A static Holstein distortion of the Hubbard model on a branched chain with eight sites per cell at n = 5/8

Spin-½ electrons move on an infinite one-dimensional lattice with sites A, B, C, D, E, F, G and L in each cell. Each cell's bonds, with the far end's cell offset in brackets, are of three types:
  α: A–B, A–D, E–F, E–L
  β: A–C, E–G
  γ: C–G, G–C(1)
Coordination numbers are 3 for A, C, E and G, and 1 for B, D, F and L.

  H = −Σ_bonds t T_ij + Σ_sites U d_i,

with T_ij = Σ_σ (c†_iσ c_jσ + h.c.), n_i = n_i↑ + n_i↓ and d_i = n_i↑ n_i↓. Here t = 1 and U = 6. There are n = 5/8 electrons per site, or 5 per cell, and e is the ground-state energy per site. A static distortion adds u n_i to H on B and D, and subtracts it on F and L, at an elastic cost Ku² per site, with |u| ≤ 4. For which K does the minimum of Φ = e(u) + Ku² provably lie at u ≠ 0, and where?

Bounds on e, Φ and |u| are rounded outwards (lower ones down, upper ones up), and the limits on K down; a tiny safety margin can shift even round values. Gaps come from the printed numbers.

Lower bounds come from Anderson's argument. In a symmetry-averaged state equivalent terms have equal means, so one cell of H − μ Σ n_i has the same mean as any cluster operator h with the same total coefficient for each type of term. That mean is at least the lowest level of h over all particle numbers, or the sum of these if several clusters share h. The equivalent sites are A ~ E, B ~ D ~ F ~ L and C ~ G. At u ≠ 0 only the symmetries that keep the distortion count, so some types split. The coefficients are optimized on the sites A0 B0 C0 G0 (I) and E0 F0 G0 L0 (II), and then on A0 B0 C0 D0 E0 F0 G0 L0, in 1 s a point. Sites are named by position, so B1 is site B of cell 1. Upper bounds are from matrix-product states of bond dimension up to 56. The gap between the two is given relative to the energy 0.736 that the undistorted trial state gains over uncorrelated sites, filled at random so as to minimize just the on-site terms. At u = 0 these have energy 0.

At u = 0, with sites numbered from 1 as listed, the coefficients on four sites, at μ = 0.05, round to
  h on I = −1.02 T_12 − 0.93 T_13 − 2 T_34 + 3.33 d_1 + 5.3 d_2 + 6.5 d_3 + 4.41 d_4 + 0.04 n_1 + 0.24 n_2 + 0.01 n_3 + 0.17 n_4.
  h on II = −2.98(T_12 + T_14)/2 − 1.07 T_13 + 8.67 d_1 + 18.7(d_2 + d_4)/2 + 1.09 d_3 − 0.14 n_1 − 0.44(n_2 + n_4)/2 − 0.28 n_3.
With 0, 1, 2, … electrons the lowest levels are about 0.00, −2.18, −3.343, −3.347, −2.71, 0.98, 6.42, 12.54, 20.46 on I; 0.00, −2.55, −3.852, −3.852, −3.31, −1.54, 6.03, 15.73, 26.74 on II. The proved minima give e ≥ [−3.3475 − 3.8519 + 0.05 × 5]/8 ≥ −0.869.

At u = 2, the coefficients on four sites, at μ = 0.38, round to
  h on I = −2 T_12 − T_13 − 2 T_34 + 6 d_1 + 12 d_2 + 6 d_3 + 3.97 d_4 + 3.24 n_2 − 0.38 n_1 − 0.38 n_3 − 0.09 n_4.
  h on II = −2(T_12 + T_14)/2 − T_13 + 6 d_1 + 12(d_2 + d_4)/2 + 2.03 d_3 − 4.76(n_2 + n_4)/2 − 0.38 n_1 − 0.29 n_3.
The levels are about 0.00, −2.61, −4.200, −4.197, −2.27, 2.56, 9.13, 17.11, 32.75 on I; 0.00, −3.19, −5.79, −6.935, −6.930, −5.03, −1.86, 2.65, 9.17 on II. The proved minima give e ≥ [−4.2004 − 6.9346 + 0.38 × 5]/8 ≥ −1.155.

The table's other lower bounds, including all those on 8 sites, come from separate certificates that are not shown. Unless stated otherwise, what follows uses the better lower bound in each row.
u | lower bound, 4 sites | lower bound, 8 sites | upper bound | gap
0 | −0.869 | −0.807 | −0.736 | 9.6%
0.25 | −0.878 | −0.813 | – | –
0.5 | −0.897 | −0.831 | −0.751 | 11%
1 | −0.966 | −0.897 | −0.814 | 11%
1.5 | −1.053 | −0.997 | −0.912 | 12%
2 | −1.155 | −1.107 | −1.020 | 12%
2.5 | −1.266 | −1.224 | −1.136 | 12%
3 | −1.385 | −1.346 | −1.256 | 12%
4 | −1.638 | −1.603 | – | –

The lattice distorts if some trial state has Φ below the lower bound at u = 0:
  u = 0.5: −0.751 is too high
  u = 1: (−0.807 + 0.814)/1² proves it for K < 0.007
  u = 1.5: (−0.807 + 0.912)/1.5² proves it for K < 0.046
  u = 2: (−0.807 + 1.020)/2² proves it for K < 0.053
  u = 2.5: (−0.807 + 1.136)/2.5² proves it for K < 0.052
  u = 3: (−0.807 + 1.256)/3² proves it for K < 0.049
So u ≠ 0 for every K < 0.053. The bound from four sites would reach K < 0.043. If the trial energy at u = 0 were exact, the limit would be 0.078.

A symmetry reverses u, and e is concave in u since H is linear in it. So between grid points e lies above the chords of the lower bounds. At K = 0.043 the best trial state has Φ ≤ −1.256 + 0.043 × 3² ≤ −0.869.
range of u | slope of the chord | Φ is at least | verdict
0 to 0.25 | −0.024 | −0.811 | excluded
0.25 to 0.5 | −0.072 | −0.821 | excluded
0.5 to 1 | −0.132 | −0.854 | excluded
1 to 1.5 | −0.2 | −0.901 | possible
1.5 to 2 | −0.22 | −0.935 | possible
2 to 2.5 | −0.234 | −0.956 | possible
2.5 to 3 | −0.244 | −0.961 | possible
3 to 4 | −0.257 | −0.959 | possible
Solving for the crossings, and rounding outwards, leaves 1.13 ≤ |u| ≤ 4.

At K = 0.029, u = 3 gives Φ ≤ −0.995, which leaves 2.03 ≤ |u| ≤ 4. At K = 0.09, u = 0 gives Φ ≤ −0.736, which leaves |u| ≤ 2.09. At K = 0.3, u = 0 gives Φ ≤ −0.736, which leaves |u| ≤ 0.61.